# Second-order perturbation theory made rigorous with dressed annihilators: one S–O σ bond and one lone pair of sulfur trioxide

Sulfur trioxide (O₃S, SMILES O=S(=O)=O, with its heavy atoms numbered from the left). Bond lengths in Å: S–O3 1.42. We keep 4 electrons in 5 localized RHF/6-31G* orbitals, and freeze the other 36. Filled in the mean field: 1 = σ(S–O3), 2 = p(O3). Empty: 3 = σ*(S–O3), 4 = outer p(O3), 5 = outer σ(S–O3). Outer orbitals lie beyond the valence shells.

H = Σ h_pq E_pq + ½ Σ (pq|rs) (E_pq E_rs − δ_qr E_ps), where E_pq = a†_p↑ a_q↑ + a†_p↓ a_q↓. It is defined by these rounded integrals, in units of 10 millihartree, with h_pq = h_qp and (pq|rs) = (qp|rs) = (rs|pq). Any others are zero.
h11 = −336, h22 = −256, h33 = −172, h44 = −87, h55 = −57, h13 = 35, h15 = 24, h24 = 42, h35 = −33
(11|11) = 85, (11|22) = 64, (11|33) = 64, (11|44) = 53, (11|55) = 56, (22|22) = 72, (22|33) = 54, (22|44) = 60, (22|55) = 54, (33|33) = 55, (33|44) = 47, (33|55) = 48, (44|44) = 54, (44|55) = 47, (55|55) = 48
(12|12) = 7, (13|13) = 14, (14|14) = 2, (15|15) = 6, (23|23) = 3, (24|24) = 13, (25|25) = 4, (34|34) = 3, (35|35) = 10, (45|45) = 2
(11|13) = −10, (11|15) = −9, (11|24) = −13, (11|35) = 19, (22|13) = −14, (22|15) = −6, (22|24) = −17, (22|35) = 14, (33|13) = −7, (33|15) = −7, (33|24) = −11, (33|35) = 13, (44|13) = −11, (44|15) = −6, (44|24) = −13, (44|35) = 11, (55|13) = −10, (55|15) = −6, (55|24) = −10, (55|35) = 11
(12|14) = −2, (12|23) = −2, (12|25) = 2, (12|34) = 4, (12|45) = 3, (13|15) = 7, (13|24) = 9, (13|35) = −8, (14|23) = 2, (14|25) = 1, (14|34) = −1, (15|24) = 6, (15|35) = −6, (23|34) = −2, (23|45) = −1, (24|35) = −7, (25|34) = 1, (25|45) = 1, (34|45) = 1

Proved bounds are rounded outwards, and the gaps between them come from the printed numbers. Means, estimates and other approximate numbers below are rounded one at a time, so a list of them can miss its exact total in the last digit, and one that shows as zero may just be small.

The aim is to bound the lowest energy E of 4 electrons from below. The plan, which follows Hastings, is to square operators that annihilate the ground state to first order in the repulsion. Write E12 for E_pq with p = 1 and q = 2, n1 = E11, T12 = E12 + E21, a1 = a_1↑ and |A|² = A†A.

## Normal order about the mean field

The mean-field determinant Φ = |22000⟩ has the energy −785, which is worked out below. Let i and j run over its filled orbitals and a and b over its empty ones, and count holes and excited electrons by x1 = 2 − n1, x2 = 2 − n2, x3 = n3, x4 = n4 and x5 = n5. Then
H = −785 + F + V + V† + W,
where V = ½ Σ (ia|jb) E_ai E_bj excites two electrons:
V = 7 E31² + 7 E31E51 + 9 E31E42 + E41² + 2 E41E32 + E41E52 + 3 E51² + 6 E51E42 + 1.5 E32² + 6.5 E42² + 2 E52²
W is the rest of the repulsion, written with operators X_pq (p ≤ q) that give zero on Φ: the de-excitations E_ia, the T_ij and T_ab, and δn_p, which is n_p less its value in Φ. It is Σ (pq|rs) X_pq† X_rs, with a factor ½ on each term in which neither X is a de-excitation. That leaves a one-electron operator F. It is the Fock operator, measured from Φ,
130 x1 + 63 x2 + 47 x3 + 124 x4 + 153 x5 − T13 + T15 + T24 + 26 T35
less the self-repulsion that W gives to a single hole or excited electron, which is ½ Σ_k (ik|kj) or ½ Σ_c (ac|cb), summed over the orbitals on its own side:
F = 84 x1 + 23.5 x2 + 13 x3 + 94.5 x4 + 123 x5 − T13 + T15 + T24 + 13.5 T35

## A trial state

H is small enough to diagonalize numerically, so we use the ground state and its energy to choose a short trial state, allowing up to seven configurations and 26 determinants in all. For an upper bound, mix these configurations, where |02↑0↓⟩ means a†_2↑ a†_2↓ a†_3↑ a†_5↓ acting on the vacuum, and so on:
φ1 = |22000⟩
φ2 = |↑↑↓↓0⟩ + |↑↓↑↓0⟩ − 2|↑↓↓↑0⟩ − 2|↓↑↑↓0⟩ + |↓↑↓↑0⟩ + |↓↓↑↑0⟩
φ3 = |02200⟩
φ4 = |20020⟩
φ5 = |↑↑0↓↓⟩ − |↑↓0↑↓⟩ − |↓↑0↓↑⟩ + |↓↓0↑↑⟩
φ6 = |02↑0↓⟩ − |02↓0↑⟩
φ7 = |20200⟩
The determinant |22000⟩ has the energy −2·336 − 2·256 + 85 + 72 + 4·64 − 2·7 = −785. By the Slater–Condon rules, the lower triangle of ⟨φi|H + 785|φj⟩ is
φ1: 0
φ2: −54, 3474
φ3: 14, −30, 266
φ4: 13, −30, 0, 286
φ5: 22, −108, 0, 18, 1578
φ6: 14, −18, 16, 0, 28, 766
φ7: 3, 24, 7, 3, 0, 0, 137
Take ψ = 200 φ1 + 3 φ2 − 10 φ3 − 9 φ4 − 2 φ5 − 3 φ6 − 4 φ7. Then ⟨ψ|H + 785|ψ⟩ = −103186 and ⟨ψ|ψ⟩ = 40339, so E ≤ −785 − 103186/40339 ≤ −787.55.

For comparison, second-order perturbation theory lowers the energy by Σ (ia|jb)(2 (ia|jb) − (ib|ja))/(ε_a + ε_b − ε_i − ε_j). With the diagonal of the Fock matrix as ε, and one term for each set of orbitals, that is 196/354 + 98/460 + 268/364 + 4/508 + 124/470 + 36/566 + 9/220 + 169/374 + 16/432 ≈ 2.37. It is an estimate, and not a bound in either direction.

## Dropping the rest of the repulsion

W gives zero on Φ, so dropping it costs nothing at first order. But it has to be nonnegative, and the factor ½, or the rounding of the integrals, can spoil that. Here |E15|² has the coefficient 6, T35² has 5 and each of their cross terms −6, whose square is more than the product. Add a little of some |X|², and pay for that out of F, using |E_ia|² ≤ x_i + x_a, δn_p² ≤ 2 x_p, and T_pq² ≤ 2 x_p + 2 x_q for two filled or two empty orbitals. Where W has some to spare, it can give to F instead, because an integer q has q² ≥ ±q. We tune these amounts numerically for the best bound, together with the weights of the squares in the next section.

Since the δn add up to zero, δn5 can be eliminated, and an exact Cholesky factorization of the coefficients then shows that
W + 2.7 δn2² + 1.4 δn5² + 0.3|E13|² + 1.9|E14|² + 1.6|E15|² + 0.6 T34² + 2.6 T35² + 1.2 T45² − 3.1 δn1² − 1.7 δn4² ≥ 0.
The terms after W are at most 0.7 x1 + 5.4 x2 + 6.7 x3 + 3.8 x4 + 12 x5, which comes out of F.

## Dressing the annihilators

To first order the ground state is (1 − ½ Σ t_iajb E_ai E_bj) Φ, for some amplitudes t. To that order it is annihilated by a_a + θ_a and by a_i† + θ_i, where
θ_a = Σ t_iajb a_i E_bj (summed over i, j, b) and θ_i = −Σ t_iajb a_a† E_bj (summed over a, j, b).
Square each of these with a weight w_p, and add its partner w_p |θ_p†|², and the same for spin down. The squares contain w_p x_p, which comes out of F. Their cross terms add up to exactly V + V† if
t_iajb = (ia|jb)/(w_i + w_a + w_j + w_b).
What remains is the anticommutator w_p (θ†θ + θθ†), in which the partner has cancelled the terms with six fermion operators. To bound it, expand θ = Σ c_m m, where each m is a different product of three operators that create holes or excited electrons. Each m†m + mm† is at most 1. If m and m′ have no factor in common, m† anticommutes with m′. If they share one or two factors, their cross terms are at most ½ |c c′| or |c c′| times the number of holes and excited electrons in the spin orbitals that they don't share.

The constants add up to the second-order formula with w_a in place of ε_a and −w_i in place of ε_i, so the weights should be as large as F allows. Its coefficients of x, after paying for W, are (83.3, 18.1, 6.3, 90.7, 111). There are as many holes as excited electrons, so a chemical potential can move any amount from one side to the other. Only the sums w_i + w_a matter, and the tightest limit is about w2 + w3 ≤ 24.4. It can be worth exceeding a limit, but then the leftover one-electron operator goes negative, and that is paid for below. To avoid that, some must also be kept back for the cross terms, and a term b T_pq between two filled or two empty orbitals needs the amounts kept back from them to have a product of about b² or more. We alternate between tuning and adjusting what is kept back for the cross terms, and stop after three adjustments. Tuning the weights numerically, together with the changes to W, gives
w1 = 63, w2 = 7.8, w3 = 7.8, w4 = 87, w5 = 73
The second-order formula then gives 196/141.6 + 98/206.8 + 268/165.6 + 4/300 + 124/230.8 + 36/272 + 9/31.2 + 169/189.6 + 16/161.6 ≈ 5.44.
With Σ for the sum over the two spins, and rounding up,
θ1 = −(14/141.6) a3†E31 − (7/206.8) a3†E51 − (9/165.6) a3†E42 − (2/300) a4†E41 − (2/165.6) a4†E32 − (1/230.8) a4†E52 − (7/206.8) a5†E31 − (6/272) a5†E51 − (6/230.8) a5†E42
63 Σ (θ1†θ1 + θ1θ1†) ≤ 2.35 + 0.58 x1 + 0.83 x2 + 1.46 x3 + 0.93 x4 + 1.11 x5
θ2 = −(2/165.6) a3†E41 − (3/31.2) a3†E32 − (9/165.6) a4†E31 − (6/230.8) a4†E51 − (13/189.6) a4†E42 − (1/230.8) a5†E41 − (4/161.6) a5†E52
7.8 Σ (θ2†θ2 + θ2θ2†) ≤ 0.33 + 0.14 x1 + 0.09 x2 + 0.2 x3 + 0.17 x4 + 0.09 x5
θ3 = (14/141.6) a1E31 + (7/206.8) a1E51 + (9/165.6) a1E42 + (2/165.6) a2E41 + (3/31.2) a2E32
7.8 Σ (θ3†θ3 + θ3θ3†) ≤ 0.4 + 0.19 x1 + 0.2 x2 + 0.11 x3 + 0.12 x4 + 0.05 x5
θ4 = (2/300) a1E41 + (2/165.6) a1E32 + (1/230.8) a1E52 + (9/165.6) a2E31 + (6/230.8) a2E51 + (13/189.6) a2E42
87 Σ (θ4†θ4 + θ4θ4†) ≤ 1.88 + 1.08 x1 + 0.73 x2 + 0.93 x3 + 0.53 x4 + 0.56 x5
θ5 = (7/206.8) a1E31 + (6/272) a1E51 + (6/230.8) a1E42 + (1/230.8) a2E41 + (4/161.6) a2E52
73 Σ (θ5†θ5 + θ5θ5†) ≤ 0.5 + 0.21 x1 + 0.25 x2 + 0.12 x3 + 0.21 x4 + 0.15 x5

Subtracting all this leaves the one-electron operator
18.1 x1 + 8.2 x2 − 4.32 x3 + 1.74 x4 + 36.04 x5 − T13 + T15 + T24 + 13.5 T35
It is zero in Φ. Filling the lowest eigenvectors of its matrix, with their eigenvalues bounded in exact arithmetic, shows that it is never below −0.54. Hence
E ≥ −785 − 2.35 − 0.33 − 0.4 − 1.88 − 0.5 − 0.54 = −791

The lower bound is at most 3.45 below the upper bound. Evaluating each nonnegative part in ψ shows where that slack lies.

| part | slack |
| --- | --- |
| the squares of the dressed operators | 1.66 |
| their partners | 0.02 |
| the bounds on the anticommutators | 0.10 |
| the dropped W, and the bounds on the terms added to it | 0.83 |
| the leftover one-electron operator | 0.83 |
| rounding of the total and of the rows above | 0.01 |

We also tried keeping parts of |E13|², |E23|² and |E24|² back from W and dressing them too, but tuning showed that little or nothing is worth keeping, so we stay with the simpler proof. For such a try we roughly estimate each de-excitation's gain, and take up to four, in the order of their orbitals, from those whose estimates are over 8% of the largest.

## Result

So −791.00 ≤ E ≤ −787.55 is proved for this Hamiltonian. The window is 3.45 wide (about 35 millihartree), against the 2.55 by which the upper bound lies below the mean-field determinant. Diagonalizing in floating point gives E ≈ −787.77, which isn't part of the proof.